Bosons with pair hopping on the chain at filling 1

Each site of the infinite chain holds any number of bosons, n = b†b. A site has 2 neighbours.
H = −Σ_⟨ij⟩ K_ij + Σ u_i, with K_ij = b_i†b_j + (3/2)b_i†²b_j² + h.c. and u = 8n(n − 1).
Bound e, the lowest energy per site at mean density ⟨n⟩ = 1.

Bounds and percentage ranges are rounded outwards (lower ends down, upper ends up). Gaps and other percentages come from the printed numbers.

Anderson's bound writes H as a sum of overlapping cluster Hamiltonians h, each at least its lowest level. A chemical potential handles the density: replacing u by v = u − n shifts e by −1. Each h conserves N = Σ n, so small N can be diagonalized (levels at or near the minimum are rounded down, to certified floors). For the tail of large N, h is bounded by a sum of one-site floors, since K_ij ≤ κ_i + κ_j with κ = −½n + (3/2)n².
A bond has h = −K₁₂ + ½(v₁ + v₂). On |1, 1⟩, |2, 0⟩ (symmetrized) it is [−1, −2; −2, 4]. For N = 0…2 the lowest levels are 0, −1.5, −1.70157. For whole n the floor is 2.5n² − 4n ≥ 3n − 4.5 on each end, so h ≥ 3N − 9, which is at least 0 from N = 3 on. So e ≥ 1 − 1.70157 ≥ −0.7016.

For the star of bonds around a site, let h be 0.74u − 4.18n at the centre, plus the mean of 0.26u + 0.08n − K over its 2 neighbours. For N = 0…6 the lowest levels are 0, −4.2953, −4.5276, −4.52969, −3.4265, −1.9245, 0.1709. For whole n the floor is 4.42n² − 9.6n ≥ 0.7n − 5.88 on the centre and 0.29n² − 0.75n ≥ 0.7n − 1.74 on each of 2 tips, so h ≥ 0.7N − 9.36, which is at least −4.46 from N = 7 on. The stars add up to H with u replaced by u − 4.1n, so e ≥ 4.1 − 4.52969 ≥ −0.4297.

Trial states bound e from above. The best Gutzwiller product of one-site states that was found has n = 1. On-site energy 0 and hopping 0 give e ≤ 0.0000. Products of clusters of 2 sites, holding 1/2 of the bonds, give −0.1503. A pair gas starts from n = 1 everywhere, with energy 0. Exciting a bond to (|2, 0⟩ + |0, 2⟩)/√2 costs Δ = 16, with matrix element τ = 2. Let ψ be the square root of a distribution that excites disjoint bonds with weight y² each, y = 0.12. As ψ ≥ 0 and no off-diagonal element of H is positive, other hops can be dropped, and a bond that is excited with probability w adds at most w(Δ − 2τ/y). The monomer–dimer recursion gives w ≥ 0.013806. With 1 bond per site that adds at most −0.2393, so e ≤ −0.2393. Matrix-product states of bond dimension 2, 4, 8 and 12 give −0.1498, −0.3151, −0.3234 and −0.3234.

In the table, a cluster's bonds first have equal weights within a class, each with its share of its ends. Then each u, n and bond gets its own weight. The chemical potential is optimized for every entry. Sectors up to the listed N are certified one by one, on symmetric states, which hold the lowest level by Perron–Frobenius. An asterisk means that the tail's floor is reached, so a higher N could do better. Gaps from the reweighted bounds to −0.3234 are relative to T = 0.764, the size of the hopping energy in the matrix-product state.
clusters | sites | N ≤ | states in the largest sector | e ≥ (equal) | e ≥ (reweighted) | gap | seconds
bonds | 2 | 24 | 13 | −0.7016 | −0.7016 | 50% | 0.2
stars | 3 | 6 | 16 | −0.4724 | −0.4297 | 14% | 0.2
4 consecutive sites | 4 | 16 | 489 | −0.4160 | −0.3606* | 4.9% | 2
5 consecutive sites | 5 | 19 | 4455 | −0.3919 | −0.3415* | 2.4% | 7
6 consecutive sites | 6 | 23 | 49140 | −0.3781 | −0.3336* | 1.3% | 33
7 consecutive sites | 7 | 19 | 88660 | −0.3690 | −0.3307* | 0.96% | 49
8 consecutive sites | 8 | 17 | 173052 | −0.3625 | −0.3298* | 0.84% | 96

For the 8 consecutive sites, leaving the weights of n, of u or of the bonds unoptimized gives −0.3430, −0.3564 or −0.3484. With all weights free, also making equivalent sites agree on every P(n) up to n = 4 gives −0.3255. Thus −0.3255 ≤ e ≤ −0.3234, and the Gutzwiller bound is too high by 42% to 43% of T.

With the hopping scaled by s, using reweighted 5 consecutive sites (the Gutzwiller bound stays at 0):
s | e ≥
1/4 | −0.0166
1/2 | −0.0709
3/4 | −0.1729 (limited by the tail)
5/4 | −0.6146 (limited by the tail)
As e is concave in s, the true hopping energy at s = 1 is at least (−0.6146 + 0.3234)/0.25 = −1.1648 and at most (−0.3234 + 0.1729)/0.25 = −0.602.